A moment hierarchy for spins 3/2 on a 10-site fragment of the body-centred cubic lattice

All 10 sites have spin s = 3/2. H = Σ J Sᵢ·Sⱼ over 13 bonds:
J = 1 on 1–2, 1–3, 2–6, 2–7, 3–6, 3–7, 3–8, 4–8, 4–9, 5–8, 5–9, 8–10, 9–10
It has 1,048,576 states and 72 site symmetries. Enclose its ground-state energy E₀.

Bounds are rounded outwards (lower ones down, upper ones up). Gaps and percentages come from the printed bounds.

Luttinger–Tisza. As a matrix, J + diag(μ) ⪰ 0 for μ = 2 on {1,4,5,6,7,10}, 3 on {2,9} and 4 on {3,8}. Then H + ½Σ μSᵢ² is a sum of squares, and E₀ ≥ −½Σ μ s(s+1) = −½(6×2×3.75 + 2×3×3.75 + 2×4×3.75) ≥ −48.750. With s² instead, unentangled states have ⟨H⟩ ≥ −29.250.

Or split H into solvable pieces and their symmetry images, and add up the minima. S(A) sums the spins on the sites A:
  0.5 S(2,3)·S(1,6,7) ≥ −0.5×3×(9/2 + 1) = −8.25; likewise S(8,9)·S(4,5,10)
  0.5 S₃·S(1,6,7,8) ≥ −0.5×(3/2)×(6 + 1) = −5.25; likewise S₈·S(3,4,5,10)
  0.5 S₂·S(1,6,7) ≥ −0.5×(3/2)×(9/2 + 1) = −4.125; likewise S₉·S(4,5,10)
Pairs in several pieces get their full J: 2×0.5 = 1 on 1–2, 1–3, 3–8 (and pairs equivalent by symmetry). So E₀ ≥ −2×8.25 − 2×5.25 − 2×4.125 = −35.25. Luttinger–Tisza's optimum would make 0.5 S(2,3)·S(1,6,7) ≈ −11.2, below its minimum.

From above, couple spins of sizes a and b to c (a ⊗ b → c), step by step. In a coupled state Sᵢ acts as gᵢS(A) (projection theorem), with g = 1 at first. Joining A to B adds the energy K times the product S(A)·S(B), where K = Σ J gᵢgⱼ over the bonds between them:
  Align S(1,6,7) to 9/2: g = 1/3.
  Align S(4,5,10) to 9/2: g = 1/3.
  S(4,5,10) with S₉, 9/2 ⊗ 3/2 → 3: product (12 − 24.75 − 3.75)/2 = −8.25, K = 3×1×(1/3) = 1, energy −8.25; g scales by (24.75 − 8.25)/12 = 11/8 and −3/8.
  S₃ with S(4,5,9,10), 3/2 ⊗ 3 → 9/2: product (24.75 − 3.75 − 12)/2 = 4.5, K = 0, energy 0; g scales by (3.75 + 4.5)/24.75 = 1/3 and 2/3.
  S(3,4,5,9,10) with S₈, 9/2 ⊗ 3/2 → 3: product (12 − 24.75 − 3.75)/2 = −8.25, K = 1×(1/3) + 3×1×(11/36) = 1.25, energy −10.3125; g scales by (24.75 − 8.25)/12 = 11/8 and −3/8.
  S₂ with S(3,4,5,8,9,10), 3/2 ⊗ 3 → 9/2: product (24.75 − 3.75 − 12)/2 = 4.5, K = 0, energy 0; g scales by (3.75 + 4.5)/24.75 = 1/3 and 2/3.
  S(1,6,7) with S(2,3,4,5,8,9,10), 9/2 ⊗ 9/2 → 0: product (0 − 24.75 − 24.75)/2 = −24.75, K = 3×1×(1/3)×(1/3) + 3×1×(11/36)×(1/3) = 23/36, energy −15.8125.
So E₀ ≤ −8.25 − 10.3125 − 15.8125 = −34.375, with S = 0.

Matrix-product states of spin 0 keeping 10 and 16 multiplets (0.4 s) certify E₀ ≤ −34.8261 and −34.8262. From below, minimize ⟨H⟩ over moments that obey ⟨O†O⟩ ≥ 0 for O in a growing span of operators, and two commutator conditions that any ground state meets. Quadratics are Sᵢ·Sⱼ, Sᵢ×Sⱼ and the symmetric traceless tensors SᵢᵃSⱼᵇ (also with i = j). Gaps are relative to the best trial energy, −34.8262:
  the identity and the 10 spins, which is Luttinger–Tisza with the best μ (10 moments, <0.1 s): E₀ ≥ −48.750, gap 40%
  + quadratics on the 13 bonds (50 moments, <0.1 s): E₀ ≥ −35.389, gap 1.6%
  + quadratics on 27 pairs within distance 2 (94 moments, <0.1 s): E₀ ≥ −34.8360, gap 0.028%
  + quadratics on all 45 pairs (115 moments, <0.1 s): E₀ ≥ −34.8341, gap 0.023%
  + ⟨[H, Sᵢ·Sⱼ×Sₖ]⟩ = 0 (115 moments, <0.1 s): E₀ ≥ −34.8330, gap 0.020%
  + ⟨[O†, [H, O]]⟩ ≥ 0 (115 moments, 0.2 s): E₀ ≥ −34.8302, gap 0.011%
  + Sᵢ(Sⱼ·Sₖ) and Sᵢ·Sⱼ×Sₖ on connected sites (301 moments, 0.3 s): E₀ ≥ −34.8264, gap <0.001%
So −3.48264 ≤ E₀/10 ≤ −3.48262. Entanglement gains at least −29.25 + 34.8262 = 5.5762, and the enclosure's width, 0.0002, is 0.0036% of that.

The quadratics gain 13.9159 in reaching −34.8341. That bound falls to −35.895 (8% of the gain lost) without Sᵢ·Sⱼ, falls to −42.142 (53% of the gain lost) without Sᵢ×Sⱼ and barely changes without the tensors.

Uncertified mean ⟨Sᵢ·Sⱼ⟩ in the last relaxation (trial state in brackets), for 43 of the 45 pairs:
  distance 1: −2.75 (−2.75) on 6 pairs like 1–2, −2.69 (−2.69) on 6 pairs like 1–3, −2.19 (−2.19) on 3–8
  distance 2: 2.25 (2.25) on 6 pairs like 1–6, 2.01 (2.01) on 6 pairs like 1–8, 2.22 (2.22) on 2 pairs like 2–3
  distance 3: −2.23 (−2.23) on 9 pairs like 1–4
  distance 4: 1.87 (1.87) on 6 pairs like 1–9
  distance 5: −1.59 (−1.59) on 2–9
The pieces' gap of 1.2% arises as the trial state's unrounded correlations give 0.5 S(2,3)·S(1,6,7) ≈ −8.16 against −8.25 and 0.5 S₃·S(1,6,7,8) ≈ −5.13 against −5.25. Any other piece is within 0.01 of its minimum.

With ⟨H⟩ at most the trial energy, quadratics and commutators certify that in any ground state ⟨Sᵢ·Sⱼ⟩ on 3–8 is in [−2.22, −2.17], out of [−3.75, 2.25]. Likewise S(S+1) ≤ 0.1, so the total spin is 0. As no loop is frustrated, Lieb–Mattis agrees.